Freezing one spin at a time: a lower bound for an acyclic C₁₃H₁₅ cation in the Hubbard model

The neutral parent is C₁₃H₁₅, with the SMILES [CH2]C(=CC(=C)C=C)C(=C)C=CC=C. Its 13 carbons, numbered in that order, have one π orbital each, and the 12 bonds are 1–2–3–4–5, 6–7, 8–9, 10–11–12–13, 2–8, 4–6 and 8–10. The Hamiltonian is H = −t Σ hᵢⱼ + U Σ nᵢ↑nᵢ↓, where hᵢⱼ = Σσ (c†ᵢσ cⱼσ + h.c.) hops along a bond. Here t = 1 and U = 1, so energies are in units of t.

We bound E₀, the lowest energy of this finite lattice model with 12 π electrons, from below using only 13×13 matrices.

Bounds are rounded outwards (lower ones down, upper ones up), unless marked “about”. Gaps and percentages come from the printed numbers.

The Hückel levels are ±2.174, ±1.828, ±1.514, ±1, ±0.678, ±0.425 and 0, so 12 free electrons close a shell below a gap of 0.425. Minimizing the one-body part and the interaction separately gives about −15.24. From above, the best determinant found gives −12.413 and a matrix-product state of bond dimension 200 gives E₀ ≤ −12.692, a correlation energy of 0.279.

Every multiplet has a state with six electrons of each spin. Write H = H↑ + H↓, where H↑ has the up spins' one-body terms and half of the interaction. The down electrons don't move in H↑ (a Falicov–Kimball model), so its minimum is found by freezing them on six atoms, raising those by 0.5, and filling the lowest six levels. H↓ has the same minimum. There are 1,716 patterns, and all were bounded in interval arithmetic in 0.2 s. These are the lowest eight and the highest two. A bond is cut if just one of its ends holds a frozen electron.

frozen on | equivalent patterns | bonds cut | moving electrons there | energy ≥
{1, 3, 5, 6, 11, 13} | 1 | 9 | 1.85 | −6.5363
{1, 3, 5, 8, 11, 13} | 1 | 10 | 1.86 | −6.5337
{1, 3, 5, 6, 8, 13} | 1 | 10 | 1.89 | −6.5243
{1, 3, 5, 6, 9, 10} | 1 | 9 | 1.91 | −6.5209
{1, 3, 5, 7, 11, 13} | 1 | 8 | 1.91 | −6.5191
{1, 3, 5, 9, 10, 12} | 1 | 9 | 1.92 | −6.5191
{1, 3, 5, 6, 10, 12} | 1 | 10 | 1.93 | −6.5137
{1, 3, 5, 6, 8, 11} | 1 | 11 | 1.93 | −6.5136
{6, 7, 8, 9, 12, 13} | 1 | 4 | 2.84 | −6.1583
{6, 7, 10, 11, 12, 13} | 1 | 2 | 2.87 | −6.1498

With {1, 3, 5, 6, 11, 13} frozen, the filled levels are −2.057, −1.631, −1.302, −0.818, −0.473 and −0.256, and the next is 0.500. Before rounding, the filled levels add up to the table's first energy, so E₀ ≥ 2×(−6.5363) = −13.0726. That closes 85% of the distance from −15.24 to the upper bound and leaves 136% of the correlation energy.

Nothing yet makes the frozen and the moving electrons share one density, as the two spins do at Sᶻ = 0 in any multiplet. Adding Σ wᵢ(nᵢ↑ − nᵢ↓) to H↑ and subtracting it from H↓ leaves H unchanged, and keeps the halves mirror images. A moving electron now pays wᵢ and a frozen one −wᵢ. The table gives densities per spin and atom for the pattern above, each rounded on its own, and tuned values of w, with w₁ = 0.

atom | frozen | moving | trial state | w
1 | 1 | 0.25 | 0.36 | 0
2 | 0 | 0.58 | 0.47 | 0.08
3 | 1 | 0.28 | 0.35 | 0.02
4 | 0 | 0.59 | 0.47 | 0.08
5 | 1 | 0.24 | 0.36 | 0
6 | 1 | 0.39 | 0.50 | 0.08
7 | 0 | 0.65 | 0.49 | 0.07
8 | 0 | 0.49 | 0.50 | 0.08
9 | 0 | 0.62 | 0.49 | 0.05
10 | 0 | 0.62 | 0.50 | 0.07
11 | 1 | 0.37 | 0.50 | 0.07
12 | 0 | 0.60 | 0.50 | 0.08
13 | 1 | 0.33 | 0.50 | 0.06

lowest patterns now | bonds cut | filled levels' sum ≥ | Σw over the pattern | energy ≥
{1, 3, 6, 8, 11, 13} | 11 | −6.0975 | 0.31 | −6.4075
{3, 5, 6, 8, 11, 13} | 11 | −6.0970 | 0.31 | −6.4070
{1, 3, 7, 8, 11, 13} | 10 | −6.1065 | 0.3 | −6.4065
{3, 4, 7, 8, 11, 13} | 10 | −6.0247 | 0.38 | −6.4047
{3, 5, 6, 9, 10, 12} | 10 | −6.1036 | 0.3 | −6.4036
{1, 3, 4, 7, 8, 12} | 10 | −6.0730 | 0.33 | −6.4030

So E₀ ≥ 2×(−6.4075) = −12.8150, and the gap shrinks by 68%, to 44% of the correlation energy. For other U and electron numbers N the same steps give:

U | N | a lowest pattern at w = 0 | bonds cut | E₀ ≥ | with tuned w | E₀ ≤ (determinant)
−4 | 12 | {2, 4, 7, 9, 10, 12} | 12 | −32.000 | −31.741 | −29.570
0.5 | 12 | {1, 3, 5, 6, 11, 13} | 9 | −14.074 | −13.935 | −13.823
2 | 12 | {1, 3, 5, 6, 11, 13} | 9 | −11.476 | −11.067 | −9.723
4 | 12 | {1, 3, 5, 6, 11, 13} | 9 | −9.349 | −8.806 | −6.404
8 | 12 | {1, 3, 5, 6, 11, 13} | 9 | −7.158 | −6.585 | −3.987
16 | 12 | {1, 3, 5, 6, 11, 13} | 9 | −5.498 | −5.109 | −2.851
1 | 10 | {1, 3, 5, 9, 13} | 6 | −13.173 | −12.709 | −12.360
1 | 14 | {2, 4, 7, 8, 9, 10, 12} | 9 | −12.073 | −11.815 | −11.413